The lowest σ level of NC¹²⁺ at R = 0.12, by local energies

In atomic units and in the 3D continuum, one electron has h = −∇²/2 − 7/r₁ − 6/r₂, with the two centres fixed 0.12 apart. Bound its lowest energy E.

Final and intermediate bounds are rounded outwards (lower ones down, upper ones up), with their coefficients and those of P rounded in the safe direction. Gaps come from the printed bounds.

1. The united atom. Giving the centres 7/13 and 6/13 of the kinetic energy makes h an average of two atoms of charge 13: E ≥ −13²/2 = −84.5.

2. Separation. Put ξ = (r₁ + r₂)/0.12, η = (r₂ − r₁)/0.12, x = (1 − η)/2 and ψ = (ξ + c)^σ·e^(βη − pξ)P(x), with σ = 1.56/(2p) − 1. Then hψ/ψ + 2p²/0.12² = (GP/P − f)/(2r₁r₂), where y = 1/(ξ + c),
f = σ[2pc + σ + 1 − 2(p(c² − 1) + cσ)y + (σ − 1)(c² − 1)y²] and GP = x(1 − x)(4(p² − β²)P + 4βP′ − P″) + (1 − 2x)((2β − 0.12)P − P′).
By Barta's inequality, P > 0 and GP ≥ P·max f prove that h is at least −2p²/R², with R the distance between the centres. P comes from the power series, and a polynomial is nonnegative on [0, 1] if its coefficients' running sums are.
At p = 0.703, σ = 1.56/1.406 − 1 ≈ 0.10953, and c = 0.94 gives f ≤ 0.2663 − 0.0046y + 0.0114y² ≤ 0.2670 for 0 < y ≤ 1/1.94.
With β = 0.1, P = 1 − 0.19x + 0.33x² has GP − 0.2670P = 0.003 + 0.036366x − 0.01614484x² + 0.69035472x³ − 0.63915588x⁴, with running sums 0.003, 0.039366, 0.02322116, 0.71357588, 0.07442.
So E ≥ −2·0.703²/0.12² ≥ −68.641.
At p = 0.6913, σ = 1.56/1.3826 − 1 ≈ 0.12831, and c = 0.932 gives f ≤ 0.31011 − 0.00738y + 0.01470y² ≤ 0.31023 for 0 < y ≤ 1/1.932.
With β = 0.1, P = 1 − 0.2303x + 0.3029x² − 0.0204x³ + 0.0276x⁴ has GP − 0.31023P = 0.00007 + 0.000284729x − 0.000056936628x² + 0.000960619632x³ + 0.012466945692x⁴ + 0.04125997248x⁵ − 0.051655684176x⁶, with running sums 0.00007, 0.000354729, 0.000297792372, 0.001258412004, 0.013725357696, 0.054985330176, 0.003329646.
So E ≥ −2·0.6913²/0.12² ≥ −66.375.

3. A trial state. Take e^(−0.65ξ)Y with Y = 1 + 0.07η + 0.08η². The volume element is (ξ² − η²)dξ dη. So for charges Z₁ and Z₂ and a decay rate w in ξ, ⟨h⟩ = 2⟨w²(ξ² − 1) + (1 − η²)Y′²/Y² − R(Z₁ + Z₂)ξ − R(Z₁ − Z₂)η⟩/(R²⟨ξ² − η²⟩), with separate averages over ξ and η. The weight e^(−1.3ξ) on ξ > 1 gives ⟨ξ⟩ = 23/13 and ⟨ξ²⟩ = 629/169. Also
Y² = 1 + 0.14η + 0.1649η² + 0.0112η³ + 0.0064η⁴ and (1 − η²)Y′² = 0.0049 + 0.0224η + 0.0207η² − 0.0224η³ − 0.0256η⁴.
The weight Y² has mean about 1.056247 on |η| < 1, and gives ⟨η⟩ = 7336/158437, ⟨η²⟩ ≈ 0.347672 and ⟨(1 − η²)Y′²/Y²⟩ = 1002/158437. So
⟨h⟩ ≈ 2(0.65²·2.72189 + 0.00632428 − 1.56·1.76923 − 0.12·0.0463023)/(0.12²(3.72189 − 0.347672)), and ⟨h⟩ ≤ −66.238.

Result: −66.375 ≤ E ≤ −66.238. Relative to the trial state's total binding, 66.238, the gaps are 27.6% (united atom), 3.6% (P of degree 2) and 0.21% (P of degree 4). Numerical separation gives −66.254 (uncertified), 0.121 above the lower bound and 0.016 below the upper. At p = 0.6913, the best functions of ξ and η would have max f ≈ 0.309583 and min GP/P ≈ 0.312494 (uncertified), where the proof has 0.31023 for both.
With the centres' own energy 42/0.12, the total lies between 283.625 and 283.762, at least 308.125 above the separated limit −49/2.

Second case. One electron has h = −∇²/2 − 7/r₁ − 6/r₂, with the two centres fixed 0.2 apart.

1. The united atom. As in the last case.

2. Separation. Put ξ = (r₁ + r₂)/0.2, η = (r₂ − r₁)/0.2, x = (1 − η)/2 and ψ = (ξ + c)^σ·e^(βη − pξ)P(x), with σ = 2.6/(2p) − 1. Then hψ/ψ + 2p²/0.2² = (GP/P − f)/(2r₁r₂), where y = 1/(ξ + c),
f = σ[2pc + σ + 1 − 2(p(c² − 1) + cσ)y + (σ − 1)(c² − 1)y²] and GP = x(1 − x)(4(p² − β²)P + 4βP′ − P″) + (1 − 2x)((2β − 0.2)P − P′).
At p = 1.12, σ = 2.6/2.24 − 1 ≈ 0.16071, and c = 0.9 gives f ≤ 0.511 + 0.022y + 0.026y² ≤ 0.530 for 0 < y ≤ 1/1.9.
With β = 0.2, P = 1 − 0.33x + 0.91x² has GP − 0.530P = 0.0025x + 0.551092x² + 4.203424x³ − 4.420416x⁴, with running sums 0, 0.0025, 0.553592, 4.757016, 0.3366.
So E ≥ −2·1.12²/0.2² = −62.72.
At p = 1.063, σ = 2.6/2.126 − 1 ≈ 0.22295, and c = 0.916 gives f ≤ 0.7069 − 0.0147y + 0.0279y² ≤ 0.7069 for 0 < y ≤ 1/1.916.
With β = 0.2, P = 1 − 0.507x + 0.699x² − 0.112x³ + 0.144x⁴ has GP − 0.7069P = 0.0001 + 0.0012743x + 0.004143768x² − 0.000016744x³ + 0.045546964x⁴ + 0.597728256x⁵ − 0.627822144x⁶, with running sums 0.0001, 0.0013743, 0.005518068, 0.005501324, 0.051048288, 0.648776544, 0.0209544.
So E ≥ −2·1.063²/0.2² ≥ −56.499.
At p = 1.0595, σ = 2.6/2.119 − 1 ≈ 0.22699, and c = 0.914 gives f ≤ 0.71816 − 0.01501y + 0.02889y² ≤ 0.71821 for 0 < y ≤ 1/1.914.
With β = 0.2, P = 1 − 0.5183x + 0.6868x² − 0.121x³ + 0.1353x⁴ − 0.0036x⁵ + 0.0139x⁶ has GP − 0.71821P = 0.00009 + 0.000309243x + 0.0002499257x² + 0.0001804311x³ − 0.0002578688x⁴ + 0.0018058203x⁵ + 0.0576975181x⁶ + 0.0034978175x⁷ − 0.0601892379x⁸, with running sums 0.00009, 0.000399243, 0.0006491687, 0.0008295998, 0.000571731, 0.0023775513, 0.0600750694, 0.0635728869, 0.003383649.
So E ≥ −2·1.0595²/0.2² ≥ −56.128.

3. A trial state. Take e^(−0.98ξ)Y with Y = 1 + 0.1η + 0.2η². The weight e^(−1.96ξ) on ξ > 1 gives ⟨ξ⟩ = 74/49 and ⟨ξ²⟩ = 6101/2401. Also
Y² = 1 + 0.2η + 0.41η² + 0.04η³ + 0.04η⁴ and (1 − η²)Y′² = 0.01 + 0.08η + 0.15η² − 0.08η³ − 0.16η⁴.
The weight Y² has mean 1717/1500 on |η| < 1, and gives ⟨η⟩ = 112/1717, ⟨η²⟩ = 4421/12019 and ⟨(1 − η²)Y′²/Y²⟩ = 42/1717. So
⟨h⟩ ≈ 2(0.98²·1.54102 + 0.0244613 − 2.6·1.51020 − 0.2·0.0652301)/(0.2²(2.54102 − 0.367834)), and ⟨h⟩ ≤ −56.026.

Result: −56.128 ≤ E ≤ −56.026. Relative to the trial state's total binding, 56.026, the gaps are 50.8% (united atom), 11.9% (P of degree 2), 0.84% (P of degree 4) and 0.18% (P of degree 6). Numerical separation gives −56.050 (uncertified). At p = 1.0595, the best functions of ξ and η would have max f ≈ 0.717149 and min GP/P ≈ 0.720483 (uncertified), where the proof has 0.71821 for both.
With the centres' own energy 42/0.2, the total lies between 153.872 and 153.974, at least 178.372 above the separated limit −49/2.